Anticommuting sets for the Majorana–Hubbard model on an open ladder of four rungs

The γᵢ are Hermitian, with γᵢγⱼ + γⱼγᵢ = 2δᵢⱼ, and act on 16 states, of both fermion parities. A string is a Hermitian product such as iγ₁γ₂, and squares to 1. Enclose the lowest eigenvalue E₀ of
  H = iγ₁γ₂ + iγ₁γ₃ + iγ₂γ₄ + iγ₃γ₄ + iγ₃γ₅ + iγ₄γ₆ + iγ₅γ₆ + iγ₅γ₇ + iγ₆γ₈ + iγ₇γ₈ + 3γ₁γ₂γ₃γ₄ + 3γ₃γ₄γ₅γ₆ + 3γ₅γ₆γ₇γ₈

Bounds are rounded outwards (lower ones down, upper ones up). Percentages come from the rounded numbers as printed.

Giving each term its own lowest eigenvalue, E₀ ≥ −19. These terms anticommute:
  iγ₁γ₂ with iγ₁γ₃, iγ₂γ₄
  iγ₁γ₃ with iγ₃γ₄, iγ₃γ₅, γ₃γ₄γ₅γ₆
  iγ₂γ₄ with iγ₃γ₄, iγ₄γ₆, γ₃γ₄γ₅γ₆
  iγ₃γ₄ with iγ₃γ₅, iγ₄γ₆
  iγ₃γ₅ with iγ₅γ₆, iγ₅γ₇, γ₁γ₂γ₃γ₄, γ₅γ₆γ₇γ₈
  iγ₄γ₆ with iγ₅γ₆, iγ₆γ₈, γ₁γ₂γ₃γ₄, γ₅γ₆γ₇γ₈
  iγ₅γ₆ with iγ₅γ₇, iγ₆γ₈
  iγ₅γ₇ with iγ₇γ₈, γ₃γ₄γ₅γ₆
  iγ₆γ₈ with iγ₇γ₈, γ₃γ₄γ₅γ₆
A sum Σ aP of mutually anticommuting strings squares to Σ a², so it is at least −√(Σ a²). Splitting the terms into such groups,
  iγ₁γ₃ + iγ₃γ₄ ≥ −√(1 + 1) = −√2
  iγ₂γ₄ + 3γ₃γ₄γ₅γ₆ ≥ −√(1 + 9) = −√10
  3γ₁γ₂γ₃γ₄ + iγ₃γ₅ ≥ −√(9 + 1) = −√10
  iγ₄γ₆ + 3γ₅γ₆γ₇γ₈ ≥ −√(1 + 9) = −√10
  iγ₅γ₆ + iγ₅γ₇ ≥ −√(1 + 1) = −√2
  iγ₆γ₈ + iγ₇γ₈ ≥ −√(1 + 1) = −√2
  iγ₁γ₂ ≥ −1
and E₀ ≥ −1 − 3√2 − 3√10 ≥ −14.7295.

Putting a = ⟨P⟩ gives Σ⟨P⟩² ≤ 1 on any such set. These inequalities can be added with weights, even where the sets overlap. The weighted sets
  3 × {iγ₁γ₂, iγ₂γ₄}
  1 × {iγ₁γ₃, iγ₃γ₄, iγ₃γ₅}
  8 × {iγ₃γ₅, γ₁γ₂γ₃γ₄}
  2 × {iγ₂γ₄, iγ₃γ₄, iγ₄γ₆}
  4 × {iγ₁γ₃, γ₃γ₄γ₅γ₆}
  1 × {iγ₃γ₅, iγ₅γ₆, iγ₅γ₇}
  4 × {iγ₅γ₇, γ₃γ₄γ₅γ₆}
  2 × {iγ₄γ₆, iγ₅γ₆, iγ₆γ₈}
  3 × {iγ₆γ₈, iγ₇γ₈}
  1 × {iγ₃γ₅, γ₅γ₆γ₇γ₈}
  7 × {iγ₄γ₆, γ₅γ₆γ₇γ₈}
add up to 3⟨iγ₁γ₂⟩² + 5⟨iγ₁γ₃⟩² + 5⟨iγ₂γ₄⟩² + 3⟨iγ₃γ₄⟩² + 11⟨iγ₃γ₅⟩² + 11⟨iγ₄γ₆⟩² + 3⟨iγ₅γ₆⟩² + 5⟨iγ₅γ₇⟩² + 5⟨iγ₆γ₈⟩² + 3⟨iγ₇γ₈⟩² + 8⟨γ₁γ₂γ₃γ₄⟩² + 8⟨γ₃γ₄γ₅γ₆⟩² + 8⟨γ₅γ₆γ₇γ₈⟩² ≤ 36. By Cauchy–Schwarz, with each squared coupling divided by its coefficient in that sum,
  ⟨H⟩² ≤ 36·(1/3 + 1/5 + 1/5 + 1/3 + 1/11 + 1/11 + 1/3 + 1/5 + 1/5 + 1/3 + 9/8 + 9/8 + 9/8) = 22533/110,
so E₀ ≥ −14.3125.

For an upper bound, take the state with iγ₁γ₂ = iγ₃γ₄ = iγ₅γ₆ = iγ₇γ₈ = −1. Only products of the fixed strings have nonzero means, so ⟨iγ₁γ₃⟩ = ⟨iγ₂γ₄⟩ = ⟨iγ₃γ₅⟩ = ⟨iγ₄γ₆⟩ = ⟨iγ₅γ₇⟩ = ⟨iγ₆γ₈⟩ = 0, ⟨γ₁γ₂γ₃γ₄⟩ = ⟨γ₃γ₄γ₅γ₆⟩ = ⟨γ₅γ₆γ₇γ₈⟩ = −1. This gives ⟨H⟩ = −1 − 1 − 1 − 1 + 3·(−1) + 3·(−1) + 3·(−1) = −13.

Hence −14.3125 ≤ E₀ ≤ −13, a gap of 10% of the trial energy's depth below the spectrum's mean (at 0). Numerically (uncertified) E₀ ≈ −13.0000, so the lower bound has all of the slack. In the numerical ground state the sets have Σ⟨P⟩² ≈ 1.00, 1.00, 1.00, 1.00, 1.00, 1.00, 1.00, 1.00, 1.00, 1.00, 1.00. Equality in the bound would need, among other things, ⟨iγ₁γ₃⟩ ≈ −0.50, ⟨iγ₂γ₄⟩ ≈ −0.50 and ⟨iγ₅γ₇⟩ ≈ −0.50, where that state has 0.00, 0.00 and 0.00.